Anticommutation bounds for Ising bonds with mixed axes on an elongated square pyramid

With Pauli matrices X, Y, Z on 9 sites, H is the sum of
XᵢXⱼ on i–j = 5–6, 5–8, 6–7, 7–8
2ZᵢZⱼ on i–j = 1–2, 1–4, 1–5, 1–9, 2–3, 2–6, 2–9, 3–4, 3–7, 3–9, 4–8, 4–9
Bound its lowest eigenvalue E₀.

Bounds, including those on the stars' eigenvalues, are rounded outwards (lower ones down, upper ones up). Percentages come from the printed bounds.

The 16 terms alone give E₀ ≥ −4×1 − 12×2 = −28. If strings P anticommute in pairs, (Σ cP)² = Σ c². Split H into such groups, and add up their minima:
  X₅X₆ + 2Z₁Z₅ ≥ −√5
  X₅X₈ + 2Z₄Z₈ ≥ −√5
  X₆X₇ + 2Z₂Z₆ ≥ −√5
  X₇X₈ + 2Z₃Z₇ ≥ −√5
  the 8 terms left, one by one, ≥ −16
So E₀ ≥ −4×√5 − 8×2 ≥ −24.945.

Or split H into stars, each with half of each of one site's bonds. Their lowest eigenvalues are at least −4 for {1,2,3,4,9} and −1.415 for {5,6,7,8}, so E₀ ≥ −25.66.

From above, take a stabilizer state with Z₁Z₂ = Z₁Z₄ = Z₁Z₅ = Z₂Z₃ = Z₂Z₆ = Z₂Z₉ = Z₃Z₇ = Z₄Z₈ = −1. Then Z₃Z₄ = Z₁Z₂·Z₁Z₄·Z₂Z₃ = −1, Z₄Z₉ = Z₁Z₂·Z₁Z₄·Z₂Z₉ = −1, Z₁Z₉ = Z₁Z₂·Z₂Z₉ = +1 (frustrated) and Z₃Z₉ = Z₂Z₃·Z₂Z₉ = +1 (frustrated). The other 4 terms average 0, as each anticommutes with one of these (X₅X₆ with Z₁Z₅, X₅X₈ with Z₁Z₅, X₆X₇ with Z₂Z₆, X₇X₈ with Z₃Z₇). So E₀ ≤ −10×2 + 2×2 = −16.

Diagonalization certifies −16.54312 ≤ E₀ ≤ −16.54311. Relative to that upper bound, the groups are 51% off, the stars 55% and the stabilizer state 3.3%. A moment bound minimizes ⟨H⟩ requiring only ⟨O†O⟩ ≥ 0, for O in the span of 1 and:
  the 27 single Paulis (13 moments after symmetry): E₀ ≥ −21.001, 27% off
  the 16 terms, knowing only which anticommute (Lovász): E₀ ≥ −24.945, 51% off
  the terms, with their true products (22 moments): E₀ ≥ −16.945, 2.4% off
  + all strings on a site or bond (52 moments, 0.1 s): E₀ ≥ −16.5468, 0.022% off
  + products of touching terms (80 moments, 0.1 s): E₀ ≥ −16.54312, <0.001% off
  + products of any two terms (143 moments, 0.5 s): E₀ ≥ −16.54312, <0.001% off

Uncertified means of each type of term:
term | Lovász | last relaxation | a ground state
XX | −0.447 | −0.291 | −0.291
ZZ | −0.965 | −0.641 | −0.641